Casimir bounds for spins 1/2 and 5/2 on a tube of 3 stacked squares

Sites 1, 2, 3, 4, 9, 10, 11, 12 have spin s = 1/2; sites 5, 6, 7, 8 have spin s = 5/2. H = Σ J Sᵢ·Sⱼ over 20 bonds:
J = 4 on 1–2, 1–4, 2–3, 3–4
J = 3 on 9–10, 9–12, 10–11, 11–12
J = 2 on 1–5, 2–6, 3–7, 4–8, 5–9, 6–10, 7–11, 8–12
J = 1 on 5–6, 5–8, 6–7, 7–8
Bound E₀, the lowest of its 331,776 energies, by splitting H into solvable pieces.

Bounds, including those in the coupled state's steps, are rounded outwards (lower ones down, upper ones up). Gaps, the slack and its shares come from the printed numbers.

If H is a sum of pieces, E₀ is at least the sum of their lowest eigenvalues. S(A) sums the spins on the sites A, so S(A)² = Σ s(s+1) + 2Σ Sᵢ·Sⱼ. Two such spins of sizes a and b, coupled to c (written a ⊗ b → c), have S(A)·S(B) = [c(c+1) − a(a+1) − b(b+1)]/2. Images are under the 8 symmetries generated by (2 4)(6 8)(10 12) and (1 2)(3 4)(5 6)(7 8)(9 10)(11 12).

Minimizing each bond, E₀ ≥ −4×4×(1/2)×(1/2 + 1) − 8×2×(1/2)×(5/2 + 1) − 4×(5/2)×(5/2 + 1) − 4×3×(1/2)×(1/2 + 1) = −84. That would need S₅·S(1,6,8,9) = −2×1.75 − 2×8.75 = −21, below its minimum −17.5.

A star is a site with some of its neighbours. A linear program shares the couplings among stars:
  2 S₁·S(2,4,5) ≥ −2×(1/2)×(7/2 + 1) = −4.5; likewise S₂·S(1,3,6), S₃·S(2,4,7) and S₄·S(1,3,8)
  0.5 S₅·S(6,8,9) ≥ −0.5×(5/2)×(11/2 + 1) = −8.125; likewise S₆·S(5,7,10), S₇·S(6,8,11) and S₈·S(5,7,12)
  1.5 S₉·S(5,10,12) ≥ −1.5×(1/2)×(7/2 + 1) = −3.375; likewise S₁₀·S(6,9,11), S₁₁·S(7,10,12) and S₁₂·S(8,9,11)
Pairs in several pieces get their full J: 2×2 = 4 on 1–2; 2×0.5 = 1 on 5–6; 1.5 + 0.5 = 2 on 5–9; 2×1.5 = 3 on 9–10 (and pairs equivalent by symmetry). So E₀ ≥ −4×4.5 − 4×8.125 − 4×3.375 = −64. Bicliques such as S(1,3)·S(2,4) gain nothing.

Any state's mean energy bounds E₀ from above. A collinear state with 2, 4, 5, 7, 10, 12 down satisfies every bond and gives −4×6.25 − 8×2.5 − 4×1 − 4×0.75 = −52. In a coupled state Sᵢ acts as gᵢS(A) (projection theorem), with g = 1 at first. Joining A to B adds the energy K times the product S(A)·S(B), where K = Σ J gᵢgⱼ over the bonds between them:
  Align S(2,4,7) to 7/2: g = 1/7 for s = 1/2 and 5/7 for s = 5/2.
  Align S(8,9,11) to 7/2: g = 1/7 for s = 1/2 and 5/7 for s = 5/2.
  S(2,4,7) with S₃, 7/2 ⊗ 1/2 → 3: product (12 − 15.75 − 0.75)/2 = −2.25, K = 2×4×(1/7) + 2×(5/7) = 18/7, energy −81/14; g scales by (15.75 − 2.25)/12 = 9/8 and −1/8.
  S(8,9,11) with S₁₂, 7/2 ⊗ 1/2 → 3: product (12 − 15.75 − 0.75)/2 = −2.25, K = 2×(5/7) + 2×3×(1/7) = 16/7, energy −36/7; g scales by (15.75 − 2.25)/12 = 9/8 and −1/8.
  S₆ with S(8,9,11,12), 5/2 ⊗ 3 → 11/2: product (35.75 − 8.75 − 12)/2 = 7.5, K = 0, energy 0; g scales by (8.75 + 7.5)/35.75 = 5/11 and 6/11.
  S(2,3,4,7) with S₅, 3 ⊗ 5/2 → 11/2: product (35.75 − 12 − 8.75)/2 = 7.5, K = 0, energy 0; g scales by (12 + 7.5)/35.75 = 6/11 and 5/11.
  S₁ with S(2,3,4,5,7), 1/2 ⊗ 11/2 → 5: product (30 − 0.75 − 35.75)/2 = −3.25, K = 2×4×(27/308) + 2×(5/11) = 124/77, energy −403/77; g scales by (0.75 − 3.25)/30 = −1/12 and 13/12.
  S(1…5,7) with S₁₀, 5 ⊗ 1/2 → 11/2: product (35.75 − 30 − 0.75)/2 = 2.5, K = 0, energy 0; g scales by (30 + 2.5)/35.75 = 10/11 and 1/11.
  S(1…5,7,10) with S(6,8,9,11,12), 11/2 ⊗ 11/2 → 0: product (0 − 35.75 − 35.75)/2 = −35.75, K > 1.223911, energy < −43.7548.
So E₀ ≤ −81/14 − 36/7 − 403/77 − 43.7548 < −59.917, with S = 0.

method | certified E₀ | relative gap to −61.822
20 bonds | ≥ −84.000 | 36%
+ 76 stars | ≥ −64.000 | 3.5%
+ 11 bicliques | ≥ −64.000 | 3.5%
+ mixtures of S(A)², S(B)², S(A)·S(B) on pairs, ≤ 6 connected sites, stars or bicliques (0.1 s) | ≥ −64.000 | 3.5%
SDP, ⟨O†O⟩ ≥ 0 for O linear in the spins (15 moments, <0.1 s) | ≥ −96.988 | 57%
SDP, O quadratic (279 moments, 0.2 s) | ≥ −61.932 | 0.18%
collinear | ≤ −52.000 | 16%
coupled | ≤ −59.917 | 3.1%
matrix-product state (80 multiplets kept, S = 0, 0.5 s) | ≤ −61.822 | 0

Uncertified ⟨Sᵢ·Sⱼ⟩, averaged over images, in the matrix-product state (coupled state in brackets): −0.34 (−0.30) on 1–2, −1.48 (−1.46) on 1–5, −7.08 (−7.02) on 5–6, −1.53 (−1.46) on 5–9, −0.32 (−0.30) on 9–10. The last split's slack, −61.822 + 64 = 2.178, divides among its pieces by how far their means in that state (from unrounded correlations) exceed their minima:
piece | mean | minimum | share with images
0.5 S₅·S(6,8,9) | −7.846 | −8.125 | 51%
2 S₁·S(2,4,5) | −4.338 | −4.5 | 30%
1.5 S₉·S(5,10,12) | −3.272 | −3.375 | 19%